N-representability conditions along a potential curve: starting from 6 electrons in 6 orbitals of triplet ethyl formate with its C1–C2–O3–C4 dihedral at 0°

We compare three geometries.
A. Triplet ethyl formate (C₃H₆O₂, SMILES CCOC=O, with its heavy atoms numbered from the left), turned about its C2–O3 bond so that the dihedral C1–C2–O3–C4 is 0° (from 57°). Bond lengths in Å: C2–O3 1.41; C2–H9 1.10.
B. Triplet ethyl formate, turned about its C2–O3 bond so that the dihedral C1–C2–O3–C4 is 60° (from 57°). Bond lengths in Å: C2–O3 1.41; C2–H9 1.10.
C. Triplet ethyl formate, turned about its C2–O3 bond so that the dihedral C1–C2–O3–C4 is 150° (from 57°). Bond lengths in Å: C2–O3 1.41; C2–H9 1.10.

We keep 6 electrons in 6 localized ROHF/6-31G orbitals of the triplet, and freeze the other 34. Filled in the mean field: 1 = σ(C2–O3), 2 = σ(C2–H9). Half filled: 3 = p(O5), 4 = sp(C4). Empty: 5 = σ*(C2–O3), 6 = σ*(C2–H9).

H = Σ h_pq E_pq + ½ Σ (pq|rs)(E_pq E_rs − δ_qr E_ps), where E_pq = a_p†a_q + b_p†b_q, and a and b annihilate up and down electrons. Our bounds are for this finite model, defined by these rounded integrals, with h_pq = h_qp, (pq|rs) = (qp|rs) = (rs|pq) and all others zero. Repulsion integrals under 15 were replaced by their mean field. All energies are in millihartree. H leaves out the nuclear repulsion and the frozen electrons' energy, which change with the geometry, so only the gaps can be compared between geometries. Each integral is given at A/B/C.
h11 = −3101/−3108/−3099, h22 = −2503/−2566/−2624, h33 = −1743/−1782/−1912, h44 = −1733/−1775/−1797, h55 = −1996/−1999/−1994, h66 = −1646/−1693/−1739, h12 = −110/−120/−123, h13 = 7/2/7, h14 = 19/23/23, h15 = −3/−6/−5, h16 = −44/−50/−54, h23 = −5/2/2, h24 = 5/3/−3, h25 = −74/−91/−90, h26 = −221/−178/−162, h34 = −32/−8/−23, h35 = −3/−2/−7, h36 = 0/1/0, h45 = 3/2/2, h46 = 5/36/0, h56 = −31/−46/−53
(11|11) = 810/809/808, (11|22) = 388/390/390, (11|33) = 222/227/225, (11|44) = 311/308/310, (11|55) = 685/684/684, (11|66) = 395/398/398, (22|22) = 690/692/691, (22|33) = 160/186/227, (22|44) = 193/218/224, (22|55) = 443/442/441, (22|66) = 636/635/637, (33|33) = 764/715/769, (33|44) = 350/351/358, (33|55) = 208/214/211, (33|66) = 163/183/224, (44|44) = 565/563/565, (44|55) = 278/275/276, (44|66) = 194/215/219, (55|55) = 661/661/661, (55|66) = 450/451/450, (66|66) = 634/630/635
(15|15) = 177/176/177, (25|25) = 26/26/26, (26|26) = 160/159/160, (56|56) = 26/26/26
(11|12) = 15/18/19, (11|13) = 0/16/0, (11|14) = −21/−27/−26, (11|15) = −106/−106/−105, (11|25) = 37/38/38, (11|26) = 89/89/89, (11|56) = 17/21/22, (22|15) = 84/84/84, (22|16) = 22/25/27, (22|23) = 0/0/−23, (22|46) = 0/−18/0, (33|13) = 0/−18/0, (33|23) = 0/0/21, (33|26) = 20/0/−16, (33|36) = 0/0/29, (44|15) = −43/−41/−43, (44|25) = 0/15/15, (44|26) = 22/0/0, (44|46) = 0/18/0, (55|13) = 0/15/0, (55|14) = −17/−21/−20, (55|15) = −23/−22/−22, (55|23) = 0/0/−15, (55|25) = 24/23/23, (55|26) = 112/112/111, (66|15) = 85/84/85, (66|16) = 16/19/21, (66|23) = 0/0/−21, (66|46) = 0/−18/0
(12|25) = 16/16/16, (15|26) = 36/36/35, (16|56) = 16/15/15, (25|56) = 22/22/22

We want one set of conditions that bounds the energy E of the lowest triplet well at all three geometries. Which are needed where? The variational 2-RDM (two-electron reduced density matrix) lower bound, or bootstrap, is a semidefinite program. Its unknowns are the one- and two-body moments (expectation values), and it minimizes ⟨H⟩ under conditions that the true state meets. The moments that it finds, the minimizer, need not be those of any state. They can be taken real, and averaged over spin rotations. For an open shell, averaging over rotations makes the program smaller but the bound weaker. We start with the sum rules ⟨N⟩ = 6, ⟨E_pq N⟩ = 6⟨E_pq⟩ and ⟨S²⟩ = 2, and with ⟨O†O⟩ ≥ 0 for every O that removes two electrons (the P condition), adds two (Q) or moves one (G). At each step we try further conditions, going on to larger ones, up to a limit, if none gains much. We shortlist them by their results, and from that list keep the cheapest that lowers the largest gap at least half as much as the best.

For orbital 1, say, n1 = E11, m1 = 2 − n1, q1 = n1 − 1, S1 is its spin, and z1, s1 and d1 project on zero, single and double occupation. Numbers are computed in floating point unless they are called proved. Proved bounds are rounded outwards. Unproved energies and gains can be off by 1 in their last digit, as we round them so that they add up. Working uses the printed numbers, an expectation value given without working uses the unrounded moments, and a 0 may be a small number rounded.

The upper bounds come from trial states. Their main configurations are given as the number of electrons in each orbital, with their weights rounded down.
At A, the lowest triplet eigenvector is at −9541.892, with 221100 98.3%, 201102 0.84%, 021120 0.66%, 111111 0.07%.
At B, the lowest triplet eigenvector is at −9646.386, with 221100 98.3%, 201102 0.82%, 021120 0.66%, 111111 0.07%.
At C, the lowest triplet eigenvector is at −9797.610, with 221100 98.3%, 201102 0.81%, 021120 0.68%, 111111 0.06%.

Step 1. P, Q and G leave gaps of 0.998, 0.691 and 1.197.

We look at A. We show a few of the moments, rounded, in units of 10⁻⁴. We mostly pick ones that differ a lot from the trial state's, or that a test below depends on.
moment | meaning | trial state | minimizer
S2·S3 | spin correlation of σ(C2–H9) and p(O5) | 0 | 47
S2·S4 | spin correlation of σ(C2–H9) and sp(C4) | 0 | 46
S3·S4 | spin correlation of p(O5) and sp(C4) | 2499 | 2189
S3·S6 | spin correlation of p(O5) and σ*(C2–H9) | 0 | 46
S4·S6 | spin correlation of sp(C4) and σ*(C2–H9) | 0 | 46
E43 | an electron from p(O5) to sp(C4) | −1 | 154
E51² | a pair from σ(C2–O3) to σ*(C2–O3) | −1637 | −1669
Against the trial state, the minimizer changes the terms of H that move no electrons by +2.04. Among the others, it saves most on moving an electron from p(O5) to sp(C4) (−0.99), then a pair from σ(C2–O3) to σ*(C2–O3) (−0.58), then a pair from σ(C2–H9) to σ*(C2–O3) (−0.56).

To find the numbered tests, we scan thousands of simple inequalities at the minimizer, and pick a few that it breaks, favouring short ones with a large estimated gain.

(1) An odd number of electrons in p(O5) leaves a net spin. With Y = q3 and T = 2 S2 − S3 + 2 S6, Y + 2Tz is odd, so its square is at least 1, and averaging over rotations gives 3Y² + 4T² ≥ 3.
⟨Y²⟩ = ⟨1 − s3⟩ = 10000 − 9974 = 26
⟨T²⟩ = ⟨3 s2 + ¾ s3 + 3 s6 − 4 S2·S3 + 8 S2·S6 − 4 S3·S6⟩ = 3(8) + ¾(9974) + 3(11) − 4(47) + 8(−5) − 4(46) = 7125.5
⟨3Y² + 4T² − 3⟩ = 3(26) + 4(7125.5) − 30000 = −1420, which is impossible. The trial state gives 28.

We look at B.
moment | meaning | trial state | minimizer
q4n5 | excess electrons in sp(C4) times electrons in σ*(C2–O3) | 0 | 37
S3·S6 | spin correlation of p(O5) and σ*(C2–H9) | 0 | 40
S4·S6 | spin correlation of sp(C4) and σ*(C2–H9) | 0 | −51
E51² | a pair from σ(C2–O3) to σ*(C2–O3) | −1633 | −1655
E52² | a pair from σ(C2–H9) to σ*(C2–O3) | −228 | −442
Against the trial state, the minimizer changes the terms of H that move no electrons by +1.13. Among the others, it saves most on moving a pair from σ(C2–H9) to σ*(C2–O3) (−0.56), then a pair from σ(C2–O3) to σ*(C2–O3) (−0.39), then two electrons from σ(C2–O3) and σ(C2–H9) to σ*(C2–O3) and σ*(C2–H9) (−0.32).

(2) An orbital that is empty or doubly occupied acts as a spin ½ (Anderson's pseudospin), which adding a pair flips. W = ¼[(n4 − 1)(n5 − 1) + (E45² + E54²)] is a product of the pseudospins of sp(C4) and σ*(C2–O3). It is ¼ or −¾ if neither is singly occupied, and otherwise 0. So W ≤ ¼(1 − s4).
⟨¼(1 − s4) − W⟩ = ⟨¼ + ¼ q4 − ¼ s4 − ¼ q4n5 − ½ E54²⟩ = 2500 + ¼(1) − ¼(9991) − ¼(37) − ½(0) = −6.75, which is impossible. The trial state gives 0.3.

We look at C.
moment | meaning | trial state | minimizer
z2 | σ(C2–H9) empty | 83 | 90
S2·S4 | spin correlation of σ(C2–H9) and sp(C4) | 0 | 44
S3·S6 | spin correlation of p(O5) and σ*(C2–H9) | 0 | −45
S4·S5 | spin correlation of sp(C4) and σ*(C2–O3) | 0 | 34
E51² | a pair from σ(C2–O3) to σ*(C2–O3) | −1655 | −1703
Against the trial state, the minimizer changes the terms of H that move no electrons by +2.37. Among the others, it saves most on moving a pair from σ(C2–O3) to σ*(C2–O3) (−0.86), then a pair from σ(C2–H9) to σ*(C2–H9) (−0.60), then a pair from σ(C2–H9) to σ*(C2–O3) (−0.54).

(3) An odd number of electrons in σ(C2–O3), sp(C4) and σ*(C2–O3) leaves a net spin. With Y = m1 − q4 − n5 and T = S1 + 2 S2 − S4 + S5, Y + 2Tz is odd, so 3Y² + 4T² ≥ 3.
⟨Y²⟩ = ⟨1 + m1 + n5 + 2 z1 − s4 + 2 d5 − 2 m1q4 − 2 m1n5 + 2 q4n5⟩ = 10000 + 160 + 162 + 2(74) − 9972 + 2(78) − 2(23) − 2(309) + 2(21) = 32
⟨T²⟩ = ⟨¾ s1 + 3 s2 + ¾ s4 + ¾ s5 + 4 S1·S2 − 2 S1·S4 + 2 S1·S5 − 4 S2·S4 + 4 S2·S5 − 2 S4·S5⟩ = ¾(12) + 3(6) + ¾(9972) + ¾(6) + 4(1) − 2(33) + 2(−5) − 4(44) + 4(0) − 2(34) = 7194.5
⟨3Y² + 4T² − 3⟩ = 3(32) + 4(7194.5) − 30000 = −1126, which is impossible. The trial state gives 112.

(4) The spin of sp(C4) can couple to σ(C2–H9) only while that holds one electron, and S2·S4 is −¾ in a singlet and ¼ in a triplet. So S2·S4 ≤ ¼ s2.
⟨¼ s2 − S2·S4⟩ = ¼(6) − 44 = −42.5, which is impossible. The trial state gives 2.

Erdahl's T1 condition is ⟨O†O + OO†⟩ ≥ 0 for any sum O of products of three annihilators. The three-body terms cancel. T2 is like T1, but for products of a creator followed by two annihilators. Three sets in braces give the orbitals for each of O's three factors. Doublet or quartet limits O to that spin. We can ask that a few orbitals have a positive reduced density matrix, with only the electron numbers and spins that the other orbitals can complete. Its higher moments are new unknowns, shared with any other condition on those orbitals.
A condition's cost is its number of Lagrange multipliers: one for an equation or inequality, and r(r + 1)/2 for each spin block with r rows, which makes 2034 for P, Q and G. Its gain is the rise in the bound when we add it and solve again.
To search for good orbitals for a type of condition, we estimate the gains of many choices at one geometry, solve with up to three of the most promising, and list the best at that geometry. Other candidates may just take the orbitals of a numbered test. In all we solve with 19 conditions, and list 10.
condition | cost | gain at A | gain at B | gain at C | largest gap
(1) alone | 1 | 0.123 | 0.014 | 0.000 | 1.197
(3) alone | 1 | 0.091 | 0.010 | 0.093 | 1.104
density matrix of {4,5} | 15 | 0.056 | 0.037 | 0.065 | 1.132
quartet T2 on {1,2}†{1,6}{2,6} | 21 | 0.076 | 0.087 | 0.057 | 1.140
(4) for every choice of orbitals | 30 | 0.398 | 0.035 | 0.235 | 0.962
doublet T1 on {4}{1,2}{5,6} | 36 | 0.201 | 0.017 | 0.204 | 0.993
doublet T2 on {1,3,4}†{2}{4,6} | 78 | 0.256 | 0.058 | 0.184 | 1.013
density matrix of {2,3,6} | 103 | 0.134 | 0.024 | 0.218 | 0.979
density matrix of {4,5,6} | 103 | 0.142 | 0.062 | 0.161 | 1.036
T1 on {4}{1,2,3}{4,5,6} | 141 | 0.245 | 0.078 | 0.329 | 0.868
We keep (4) for every choice of orbitals, and the gaps become 0.600, 0.656 and 0.962.

Step 2. The largest gap is at C.
moment | meaning | trial state | minimizer
m1m2 | holes in σ(C2–O3) times holes in σ(C2–H9) | 11 | 117
m2n5 | holes in σ(C2–H9) times electrons in σ*(C2–O3) | 16 | 114
q4n5 | excess electrons in sp(C4) times electrons in σ*(C2–O3) | 0 | 27
E51² | a pair from σ(C2–O3) to σ*(C2–O3) | −1655 | −1700
E32n5 | an electron from σ(C2–H9) to p(O5), times electrons in σ*(C2–O3) | 2 | 115

(5) W = ¼[(n4 − 1)(n5 − 1) − (E45² + E54²)] is a product of the pseudospins of sp(C4) and σ*(C2–O3). It is ¼ or −¾ if neither is singly occupied, and otherwise 0. So W ≤ ¼(1 − s4).
⟨¼(1 − s4) − W⟩ = ⟨¼ + ¼ q4 − ¼ s4 − ¼ q4n5 + ½ E54²⟩ = 2500 + ¼(−6) − ¼(9992) − ¼(27) + ½(0) = −6.25, which is impossible. The trial state gives 0.2.

(6) This tests the amplitude for moving an electron from σ(C2–H9) to p(O5) with the T2 operators u = E32a6 and v = n5a6, writing (u,v) for ⟨u†v + vu†⟩.
(u,u) = ⟨½ m2 + ½ n6 + ½ m2q3 − ½ m2n6 − ½ q3n6 − 2 S2·S3⟩ = ½(182) + ½(178) + ½(−3) − ½(350) − ½(−4) − 2(1) = 3.5
(v,v) = ⟨n5 + 2 d5⟩ = 161 + 2(78) = 317
(u,v) = ⟨E32n5⟩ = 115
For O = 4u − v, (O,O) = 16(3.5) + 317 − 8(115) = −547, which is impossible. The trial state gives 363.

We solve with 17 conditions, and list 7.
condition | cost | gain at A | gain at B | gain at C | largest gap
(5) alone | 1 | 0.020 | 0.038 | 0.036 | 0.926
(6) with any coefficients | 3 | 0.000 | 0.000 | 0.051 | 0.911
density matrix of {4,5} | 15 | 0.023 | 0.040 | 0.040 | 0.922
doublet T2 on {1,2}†{2,3}{2,3} | 36 | 0.003 | 0.009 | 0.070 | 0.892
doublet T1 on {3}{2,3}{2,5,6} | 36 | 0.010 | 0.016 | 0.140 | 0.822
density matrix of {1,2,6} | 103 | 0.321 | 0.343 | 0.454 | 0.508
T1 on {2,3}{3,5}{2,5,6} | 130 | 0.081 | 0.091 | 0.232 | 0.730
We keep the density matrix of {1,2,6}, and the gaps become 0.279, 0.313 and 0.508.

Step 3. The largest gap is at C.
moment | meaning | trial state | minimizer
q3 | excess electrons in p(O5) | 0 | 10
m1q3 | holes in σ(C2–O3) times excess electrons in p(O5) | 1 | −27
m1q4 | holes in σ(C2–O3) times excess electrons in sp(C4) | 0 | 28
E51² | a pair from σ(C2–O3) to σ*(C2–O3) | −1655 | −1675
E41q3 | an electron from σ(C2–O3) to sp(C4), times excess electrons in p(O5) | 0 | 15

(7) This tests the amplitude for moving an electron from σ(C2–O3) to sp(C4) with the T2 operators u = E13a3 and v = E43a3.
(u,u) = ⟨½ − ½ q3 − ½ s3 + ½ m1q3⟩ = 5000 − ½(10) − ½(9988) + ½(−27) = −12.5, which is already impossible
(v,v) = ⟨½ − ½ s3 − ½ q3q4⟩ = 5000 − ½(9988) − ½(−8) = 10
(u,v) = ⟨−½ E41q3⟩ = −½(15) = −7.5
For O = 3u + v, (O,O) = 9(−12.5) + 10 + 6(−7.5) = −147.5, which is impossible. The trial state gives 9.

(8) An odd number of electrons in σ(C2–O3), σ(C2–H9) and σ*(C2–H9) leaves a net spin. With Y = m1 − m2 + 2 q3 + n6 − 1 and T = S1 + S2 + S6, Y + 2Tz is odd, so 3Y² + 4T² ≥ 3.
⟨Y²⟩ = ⟨5 − m1 + 3 m2 − 4 q3 − n6 + 2 z1 + 2 z2 − 4 s3 + 2 d6 − 2 m1m2 + 4 m1q3 + 2 m1n6 − 4 m2q3 − 2 m2n6 + 4 q3n6⟩ = 50000 − 154 + 3(182) − 4(10) − 177 + 2(71) + 2(86) − 4(9988) + 2(84) − 2(25) + 4(−27) + 2(24) − 4(−3) − 2(345) + 4(−7) = 9889
⟨T²⟩ = ⟨¾ s1 + ¾ s2 + ¾ s6 + 2 S1·S2 + 2 S1·S6 + 2 S2·S6⟩ = ¾(11) + ¾(10) + ¾(8) + 2(−1) + 2(0) + 2(−6) = 7.75
⟨3Y² + 4T² − 3⟩ = 3(9889) + 4(7.75) − 30000 = −302, which is impossible. The trial state gives 55. Mixing in 302/357 ≈ 85% of the trial state would repair it, so alone it can close at most that much of the gap.

Braces limit O to some orbitals.
We solve with 25 conditions, and list 12.
condition | cost | gain at A | gain at B | gain at C | largest gap
(8) alone | 1 | 0.012 | 0.009 | 0.027 | 0.481
T2 on {5}†{4}{4} | 1 | 0.009 | 0.010 | 0.026 | 0.482
doublet T1 on {5}{1,3}{1,3} | 10 | 0.022 | 0.035 | 0.032 | 0.476
quartet T2 on {1,2,3,5,6}†{2}{6} | 15 | 0.000 | 0.006 | 0.013 | 0.495
density matrix of {3,6} | 15 | 0.000 | 0.001 | 0.057 | 0.451
quartet T2 on {1,4,5}†{1,6}{5,6} | 45 | 0.014 | 0.023 | 0.010 | 0.498
T1 on {4}{3,4}{1,2,3,6} | 72 | 0.020 | 0.020 | 0.091 | 0.417
T2 on {1,4,5,6}†{3}{3,6} | 88 | 0.019 | 0.024 | 0.071 | 0.437
density matrix of {1,3,4} | 103 | 0.024 | 0.039 | 0.042 | 0.466
(7) for every choice of orbitals | 120 | 0.019 | 0.020 | 0.033 | 0.475
T1 on {2,3,5,6} | 220 | 0.026 | 0.025 | 0.155 | 0.353
density matrices of {1,3,6}, {1,4,5} and {2,3,6} | 309 | 0.076 | 0.069 | 0.200 | 0.308
We keep T1 on {2,3,5,6}, and the gaps become 0.253, 0.288 and 0.353.

Step 4. The largest gap is at C. The unit is now 10⁻⁵.
moment | meaning | trial state | minimizer
m1n5 | holes in σ(C2–O3) times electrons in σ*(C2–O3) | 2855 | 2938
m2n5 | holes in σ(C2–H9) times electrons in σ*(C2–O3) | 161 | 319
n5n6 | electrons in σ*(C2–O3) times electrons in σ*(C2–H9) | 95 | 247
S1·S3 | spin correlation of σ(C2–O3) and p(O5) | 0 | 27
E51² | a pair from σ(C2–O3) to σ*(C2–O3) | −16550 | −16704

(9) This tests the spins and occupations of σ(C2–O3), p(O5) and σ*(C2–O3) with the T2 operators u = E31a5 and v = E35a1.
(u,u) = ⟨½ m1 + ½ n5 + ½ m1q3 − ½ m1n5 − ½ q3n5 − 2 S1·S3⟩ = ½(1524) + ½(1544) + ½(27) − ½(2938) − ½(38) − 2(27) = 5.5
(v,v) = ⟨½ m1 + ½ n5 + ½ m1q3 − ½ m1n5 − ½ q3n5 − 2 S3·S5⟩ = ½(1524) + ½(1544) + ½(27) − ½(2938) − ½(38) − 2(20) = 19.5
(u,v) = ⟨−¼ m1 − ¼ n5 − ¼ m1q3 + ¼ m1n5 + ¼ q3n5 + S1·S3 − S1·S5 + S3·S5⟩ = −¼(1524) − ¼(1544) − ¼(27) + ¼(2938) + ¼(38) + 27 − (−58) + 20 ≈ 75
For O = u − v, (O,O) = 5.5 + 19.5 − 2(75) = −125, which is impossible. The trial state gives 94. So alone it can close at most 125/219 ≈ 57% of the gap.

T2′ extends T2 by letting each of its two squares add its own single annihilators, on any of the same orbitals, to O.
We solve with 27 conditions, and list 12.
condition | cost | gain at A | gain at B | gain at C | largest gap
(9) alone | 1 | 0.007 | 0.001 | 0.006 | 0.347
T2 on {3}†{1}{5} | 4 | 0.007 | 0.001 | 0.006 | 0.347
T2 on {1,4,5}†{1,5}{1,5} | 84 | 0.028 | 0.029 | 0.028 | 0.325
density matrix of {1,2,5} | 103 | 0.049 | 0.071 | 0.064 | 0.289
doublet T2 on {2,3,4,6}†{5}{1,4} | 136 | 0.015 | 0.015 | 0.015 | 0.338
T2 on {1,3,4,5}†{5}{2,6} | 172 | 0.043 | 0.033 | 0.035 | 0.318
doublet T2 on {1,4}†{2,3}{1,3,5} | 253 | 0.008 | 0.007 | 0.010 | 0.343
T1 on {1,4}{2,5}{3,5,6} | 308 | 0.038 | 0.035 | 0.053 | 0.300
T2′ on {1,2,4}†{1,3}{4,5} | 673 | 0.030 | 0.024 | 0.033 | 0.320
density matrix of {1,2,5,6} | 813 | 0.152 | 0.147 | 0.148 | 0.205
T1 on {1,2,4,5,6} | 875 | 0.164 | 0.210 | 0.159 | 0.194
T1 on {2,5}{1,2,3,6}{1,2,4,5} | 885 | 0.143 | 0.166 | 0.144 | 0.209
We keep the density matrix of {1,2,5,6}, and the gaps become 0.101, 0.141 and 0.205.

Step 5. The largest gap is at C.
moment | meaning | trial state | minimizer
S1·S3 | spin correlation of σ(C2–O3) and p(O5) | 0 | 26
S1·S4 | spin correlation of σ(C2–O3) and sp(C4) | 2 | 26
S3·S6 | spin correlation of p(O5) and σ*(C2–H9) | 0 | −32
S4·S6 | spin correlation of sp(C4) and σ*(C2–H9) | 0 | 19
E51² | a pair from σ(C2–O3) to σ*(C2–O3) | −16550 | −16657

(10) This tests the spins and occupations of σ(C2–O3), sp(C4) and σ*(C2–O3) with the T2′ operators u = E54a5 and v = a1E14.
(u,u) = ⟨n5 − d5 − 2 S4·S5⟩ = 1535 − 723 − 2(22) = 768
(v,v) = ⟨m1 − z1 − 2 S1·S4⟩ = 1506 − 702 − 2(26) = 752
(u,v) = ⟨−¼ m1n5 + S1·S5⟩ = −¼(2905) + (−59) ≈ −785
For O = u + v, (O,O) = 768 + 752 + 2(−785) = −50, which is impossible. The trial state gives 33.

(11) W = S2·S6 − S4·S6 vanishes unless σ*(C2–H9) has an unpaired electron. If only orbital 2 has one too, W ≥ −¾, and if only 4 has, W ≥ −¼. If both have, W is 0 in the quartet and ±½√3 in the doublets. So, rounding down, W ≥ −⅞ s6.
⟨⅞ s6 + S2·S6 − S4·S6⟩ = ⅞(75) + (−54) − 19 ≈ −7.4, which is impossible. The trial state gives 9.4.

We solve with 28 conditions, and list 12. From a long list like this one we also drop some at random, but never the best of all at that geometry.
condition | cost | gain at A | gain at B | gain at C | largest gap
(10) with any coefficients | 3 | 0.005 | 0.001 | 0.004 | 0.201
T1 on {5}{1,4}{1,5} | 16 | 0.028 | 0.018 | 0.042 | 0.163
density matrix of {1,4,5} | 103 | 0.041 | 0.037 | 0.053 | 0.152
(11) for every choice of orbitals | 120 | 0.003 | 0.001 | 0.003 | 0.202
quartet T2 on {1,2,4,5}†{1,5,6}{2,5,6} | 300 | 0.018 | 0.028 | 0.030 | 0.175
doublet T1 on {3,5}{1,2,4}{1,2,3,4,6} | 780 | 0.050 | 0.062 | 0.069 | 0.136
density matrix of {1,4,5,6} | 813 | 0.060 | 0.094 | 0.070 | 0.135
density matrix of {1,2,4,5} | 813 | 0.060 | 0.055 | 0.082 | 0.123
T1 on {1,2,3,4,5} | 875 | 0.057 | 0.064 | 0.076 | 0.129
T2′ on {1,2,4}†{4,5}{1,3,4} | 1066 | 0.029 | 0.031 | 0.043 | 0.162
all of T1 | 2695 | 0.083 | 0.119 | 0.124 | 0.081
T2 on {1,2,3,4,6}†{3,4}{2,3,4,5,6} | 3870 | 0.032 | 0.052 | 0.044 | 0.161
We keep doublet T1 on {3,5}{1,2,4}{1,2,3,4,6}, and the gaps become 0.051, 0.079 and 0.136.

The non-parallelity error, the largest gap less the smallest, has gone from 0.506 to 0.085. For comparison, P, Q and G would leave 0.035, 0.042 and 0.101 with all of T1 at a cost of 2695, or 0.000, 0.001 and 0.002 with all of T2′ at a cost of 30201.

For the member of the multiplet with Sz = S, which S₊ annihilates, instead of the average over rotations, P, Q and G alone would cost 5772 and leave an energy gap of 0.401 at A, 0.392 at B and 0.418 at C.

For the conditions that we kept, the Lagrange multipliers write H as a constant plus terms with nonnegative expectation values (a sum-of-squares certificate, too long to print). Rounding them and the trial states, checking in exact arithmetic and rounding the result outwards proves −9541.944 ≤ E(A) ≤ −9541.892, −9646.466 ≤ E(B) ≤ −9646.386 and −9797.747 ≤ E(C) ≤ −9797.610.
Evaluating the certificate in the trial state shows where the remaining gap at C is, rounded so as to add up: 0.001 in P, 0.019 in Q, 0.059 in G, 0.010 in (4) for every choice of orbitals, 0.002 in the density matrix of {1,2,6}, 0.013 in T1 on {2,3,5,6}, 0.016 in the density matrix of {1,2,5,6} and 0.016 in doublet T1 on {3,5}{1,2,4}{1,2,3,4,6}.